Classical Heisenberg spins on the square lattice, with J₁, J₃ and J₅

The infinite square lattice consists of the integer points (x, y), with metric R² = x² + y². Each site has a classical unit vector S in three dimensions, and H = Σ J Sᵢ·Sⱼ, counting each pair once, with couplings labelled by symmetry class.

class | R² | example | pairs per site
1 | 1 | (0,0) to (1,0) | 2
3 | 4 | (0,0) to (2,0) | 2
5 | 8 | (0,0) to (2,2) | 2

Bound the ground-state energy per site, E₀, for (J₁, J₃, J₅) = (−3, −1, 1), (12, −4, 5), (12, 4, 3) and (8, 4, −3).

Decimal bounds are rounded outwards (lower ones down, upper ones up). Gaps come from the printed bounds.

The Luttinger–Tisza method relaxes |S| = 1 on every site to ⟨|S|²⟩ = 1 on average. The energy is then a quadratic form in Fourier modes, so E₀ ≥ min λ(k), where λ is Λ = ½ Σ J e^(ik·r), summed over the separations r. Here k·r = ux + vy.
Λ = J₁(cos u + cos v) + J₃(cos 2u + cos 2v) + 2J₅ cos 2u cos 2v

Symmetric points of the zone give:
k₁ = (0°, 0°): 2J₁ + 2J₃ + 2J₅
k₂ = (180°, 0°): 2J₃ + 2J₅
k₃ = (180°, 180°): 2J₃ + 2J₅ − 2J₁

For (−3, −1, 1), in terms of each class's mean C = ⟨Sᵢ·Sⱼ⟩, the energy per site is E = −6C₁ − 2C₃ + 2C₅ ≥ −10. A squared sum of the spins a, b, c, … of a cluster is never negative, and averaging it over the cluster's symmetry images constrains these means. Brackets give the classes of its pairs. Elaborate squares can do better than simple ones, but are listed only where they match the best bound from λ.
On the square a (0,0), b (2,0), c (0,2), d (2,2) [ab, ac, bd, cd in class 3; ad, bc in 5], ⟨|a − b − c + d|²⟩ = 4 − 8C₃ + 4C₅, so L₁ = 1 − 2C₃ + C₅ ≥ 0.
On the centred square a (0,0), b (2,0), c (1,1), d (0,2), e (2,2) [ac, bc, cd, ce in a further class 2, with R² = 2; ab, ad, be, de in 3; ae, bd in 5], ⟨|a + b − 3c + d + e|²⟩ = 13 + 8C₃ + 4C₅ − 24C₂ ≥ 0. On a (0,0), b (1,0), c (0,1), d (2,1), e (1,2), f (2,2) [ab, ac, df, ef in 1; bc, bd, ce, de in 2; be, cd in 3; ad, ae, bf, cf in a further class 4, with R² = 5; af in 5], ⟨|a − b − c + d + e − f|²⟩ = 6 − 8C₁ − 4C₃ − 2C₅ + 8C₄, so 3 − 4C₁ − 2C₃ − C₅ + 4C₄ ≥ 0. On a (0,0), b (1,0), c (2,0), d (0,1), e (1,1), f (2,1) [ab, ad, bc, be, cf, de, ef in 1; ae, bd, bf, ce in 2; ac, df in 3; af, cd in 4], ⟨|2b + d + f − a − c − 2e|²⟩ = 12 − 28C₁ + 4C₃ + 16C₂ − 4C₄, so 3 − 7C₁ + C₃ + 4C₂ − C₄ ≥ 0. Adding these three with weights 2, 3 and 12 cancels C₂ and C₄ and leaves L₂ = 71 − 96C₁ + 22C₃ + 5C₅ ≥ 0. So E + 49/8 = (27/16)L₁ + (1/16)L₂ ≥ 0.
In floating point, λ = −6, 0, 6 at the symmetric points. A numerical search suggests the line k = (q, 0). Along it, with t = cos q, λ = 2t² − 3t − 5, which is least at t = 3/4, where it is −49/8. The least found is −49/8, at k = (41.4°, 0°).
Coplanar spins at azimuth k·r on the site at r, with k = (41.4°, 0°), all at polar angle 90° (as whenever none is given), have C = (0.8750555, 0.5626666, 0.1253332) and E ≤ −6.1249. So −49/8 ≤ E₀ ≤ −6.1249. Relative to the size of the upper bound, the gaps were 63% (bonds) and 0.0016% (squares, at the level of rounding). The lower bound used only ⟨|S|²⟩ = 1, so it holds for every mode. The uniform mode has eigenvalue −6, so at magnetization M, E ≥ −49/8 + (1/8)M², and a field h ≥ 1/4, which adds −hM, saturates the spins.

For (12, −4, 5), E = 24C₁ − 8C₃ + 10C₅ ≥ −42.
On the centred square a (0,0), b (2,0), c (1,1), d (0,2), e (2,2) [ac, bc, cd, ce in 2; ab, ad, be, de in 3; ae, bd in 5], ⟨|a + b − 2c + d + e|²⟩ = 8 + 8C₃ + 4C₅ − 16C₂, so 2 + 2C₃ + C₅ − 4C₂ ≥ 0. On the centred square a (0,−1), b (−1,0), c (0,0), d (1,0), e (0,1) [ac, bc, cd, ce in 1; ab, ad, be, de in 2; ae, bd in 3], ⟨|a + b + 3c + d + e|²⟩ = 13 + 24C₁ + 4C₃ + 8C₂ ≥ 0. Adding these two with weights 2 and 1 cancels C₂ and leaves L₃ = 17 + 24C₁ + 8C₃ + 2C₅ ≥ 0. So E + 25 = 8L₁ + L₃ ≥ 0.
Here λ = 26, 2, −22 at the symmetric points. A numerical search suggests the line k = (180°, q). Along it, with t = cos q, λ = 12t² + 12t − 22, which is least at t = −1/2, where it is −25. The least found is −25, at k = (180°, 120°).
Coplanar spins with k = (180°, 120°) have C = (−3/4, 1/4, −1/2) and E = −25. So E₀ = −25. The gaps were 68% (bonds) and 0 (squares).

For (12, 4, 3), E = 24C₁ + 8C₃ + 6C₅ ≥ −38. Better, E + 21 = L₃ + 4(1 + C₅) ≥ 0.
Here λ = 38, 14, −10 at the symmetric points. A numerical search suggests the line k = (180°, q). Along it, with t = cos q, λ = 20t² + 12t − 18, which is least at t = −3/10, where it is −99/5. The least found is −99/5, at k = (180°, 107.5°). A grid of N steps along each reciprocal period misses at most B(2π/N)²/8, where B sums bounds on Λ's second derivatives in those phases. With B = 104, the grids N = 8, 64, 8192 (refined only where needed, in interval arithmetic) have the least λ = −18, −19.7981, −19.8000, and so prove E₀ ≥ −26.1, −19.93, −19.8001.
Coplanar spins with k = (180°, 107.5°) have C = (−0.65035, 0.09042, −0.81915) and E ≤ −19.7999. So −19.8001 ≤ E₀ ≤ −19.7999. The gaps were 92% (bonds), 6.1% (squares) and 0.0010% (Luttinger–Tisza, all from the grid and rounding).

For (8, 4, −3), E = 16C₁ + 8C₃ − 6C₅ ≥ −30.
On (0,0), (1,0), (2,0) [ab, bc in 1; ac in 3], L₄ = ⟨|a + b + c|²⟩ = 3 + 4C₁ + 2C₃ ≥ 0. So E + 18 = 4L₄ + 6(1 − C₅) ≥ 0.
Here λ = 18, 2, −14 at the symmetric points. A numerical search suggests the line k = (q, q). Along it, with t = cos q, λ = −24t⁴ + 40t² + 16t − 14, which is least at t = −0.2113. The least found is −15.6427, at k = (102.2°, 102.2°). With B = 96, the grids N = 8, 64, 8192 have the least λ = −14, −15.6338, −15.6427, and so prove E₀ ≥ −21.5, −15.75, −15.6428.
Coplanar spins with k = (102.2°, 102.2°) have C = (−0.211325, −0.910684, 0.829345) and E ≤ −15.6427. So −15.6428 ≤ E₀ ≤ −15.6427. The gaps were 92% (bonds), 15% (squares) and 0.00064% (Luttinger–Tisza, all from the grid and rounding).